Pairing of 4 active spin-½ fermions in momentum shells of a periodic cube: quasi-spin bounds

The model keeps five levels at ε = 0, 1, 2, 3, 4 (in model units), with room for Ω = 1, 6, 12, 8, 6 time-reversed pairs. All 4 spin-½ fermions are paired (seniority 0). With p_j pairs in level j, and S₊ = Σ S_j₊ creating a pair in any state,
H = 2 p₂ + 4 p₃ + 6 p₄ + 8 p₅ − G S₊S₋, G = 0.6.
Bound the lowest energy E in this sector.

Bounds are rounded outwards (lower ones down, upper ones up), and the terms that go into them to the safe side. Gaps come from the printed numbers, unless stated otherwise.

The levels are quasi-spins 1/2, 3, 6, 4, 3, with S_j₊S_j₋ = p_j(Ω_j − p_j + 1). The Fermi sea p = (1, 1, 0, 0, 0) gives E ≤ 2 − 0.6·(1·1 + 1·6) = −2.2. The total quasi-spin is ≤ 33/2, so its Casimir gives S₊S₋ ≤ 2·32 = 64 and E ≥ 2 − 0.6·64 = −36.4. The state φ that attains 64 fills each level to 2/33, and has energy (2/33)·156 − 38.4 ≤ −28.94.

Cooper pairs as bosons. Since p_j ≥ S_j₊S_j₋/Ω_j, Cauchy–Schwarz shows that each pair has at least the energy z, for any z < 0 with G Σ Ω_j/(2ε_j − z) ≤ 1. At z = −15.305 that sum is 0.6·(1/15.305 + 6/17.305 + 12/19.305 + 8/21.305 + 6/23.305) < 1, so E ≥ 2·(−15.305) ≥ −30.61.

Two-level pieces. Write H as a sum of four pieces, each with one step of the spectrum and a share of G, so that E is at least the sum of their minima. With q pairs above level k, a piece is tridiagonal in q, for two quasi-spins that Perron–Frobenius makes maximal.
k | piece | quasi-spins | q | lowest ≥
1 | 2 q − 0.114 S₊S₋ | 1/2, 16 | 1 to 2 | −3.526
2 | 2 q − 0.192 S₊S₋ | 7/2, 13 | 0 to 2 | −9.378
3 | 2 q − 0.18 S₊S₋ | 19/2, 7 | 0 to 2 | −10.121
4 | 2 q − 0.114 S₊S₋ | 27/2, 3 | 0 to 2 | −6.797
Piece 1 has diagonal (−1.762, −3.068) and off-diagonal −0.114·(√62). Shifted by 3.526, its pivots are 1.76, 0.0012 > 0.
Piece 2 has diagonal (−2.304, −4.336, −5.6) and off-diagonal −0.192·(√312, √350). Shifted by 9.378, its pivots are 7.07, 3.42, 0.0011 > 0.
Piece 3 has diagonal (−6.48, −3.94, −0.68) and off-diagonal −0.18·(√504, √494). Shifted by 10.121, its pivots are 3.64, 1.70, 0.0042 > 0.
Summing all four, E ≥ −29.822.

Schur complement. The state φ draws 2 of 33 places without replacement, so its energy variance is (2·31/32)·[888/33 − (156/33)²] ≤ 8.839. Orthogonal to φ the quasi-spin is ≤ 31/2, so S₊S₋ ≤ 1·31 and H ≥ 2 − 0.6·31 = −16.6. With φ's energy rounded down, the lower root of (−28.946 − E)(−16.6 − E) = 8.839 gives E ≥ −29.625.

Barta. No off-diagonal element of H is positive, so E is at least the least local energy Hψ/ψ of any ψ > 0. With the amplitude Π x_j^p_j on each placement of the 2 pairs, Hψ/ψ = Σ 2ε_j p_j − G[2 + (Σ p_j/x_j)(Σ (Ω_j − p_j) x_j)]. For x = 1, 0.88494, 0.79325, 0.71878, 0.6571, the five lowest of the 14 fillings p and the highest are
(0, 0, 0, 2, 0): 12 − 0.6·(2 + 2.7824926·24.08392) ≥ −29.4080
(0, 0, 2, 0, 0): 8 − 0.6·(2 + 2.521274·23.93498) ≥ −29.4080
(1, 1, 0, 0, 0): 2 − 0.6·(2 + 2.130021·23.63654) ≥ −29.4078
(0, 2, 0, 0, 0): 4 − 0.6·(2 + 2.260041·23.7516) ≥ −29.4078
(0, 0, 0, 0, 2): 16 − 0.6·(2 + 3.043677·24.20728) ≥ −29.4075
(1, 0, 0, 0, 1): 8 − 0.6·(2 + 2.521839·23.86438) ≥ −29.3093
So E ≥ −29.4080.

The projected BCS state (S₁₊ + 0.89 S₂₊ + 0.79 S₃₊ + 0.72 S₄₊ + 0.66 S₅₊)²|0⟩/2! has a squared norm of about 194, the t² coefficient of (1 + t) (1 + 0.7921 t)⁶ (1 + 0.6241 t)¹² (1 + 0.5184 t)⁸ (1 + 0.4356 t)⁶. It has ⟨p⟩ ≈ 0.0981, 0.471, 0.749, 0.417, 0.264 and, from unrounded values, Σ 2ε_j⟨p_j⟩ ≤ 8.55533 and ⟨S₊S₋⟩ ≥ 63.24724, so E ≤ 8.55533 − 0.6·63.24724 ≤ −29.3930. Barta's least and greatest local energies Hψ/ψ for a converged ψ > 0 (14 components, 10 ms) give −29.3938 ≤ E ≤ −29.3937, with ⟨p⟩ ≈ 0.0980, 0.467, 0.757, 0.416, 0.262. That upper bound is a gain of 27.1937 on the sea, of which this projected state misses 0.0026%.

The column G = 0.6 gives the gap from each lower bound above to −29.3937, as a share of that gain. The other two use their own gains, and retuned, unrounded bounds.
method | G = 0.15 | G = 0.6 | G = 2.4 | time
Casimir | 185% | 26% | 5.7% | <1 ms
bosons | 16% | 4.5% | 2.8% | 0.1 s
two-level pieces | 41% | 1.6% | 0.077% | 50 ms
Schur | 86% | 0.85% | 0.0087% | <1 ms
Barta | 3.1% | 0.053% | 0.0027% | 10 ms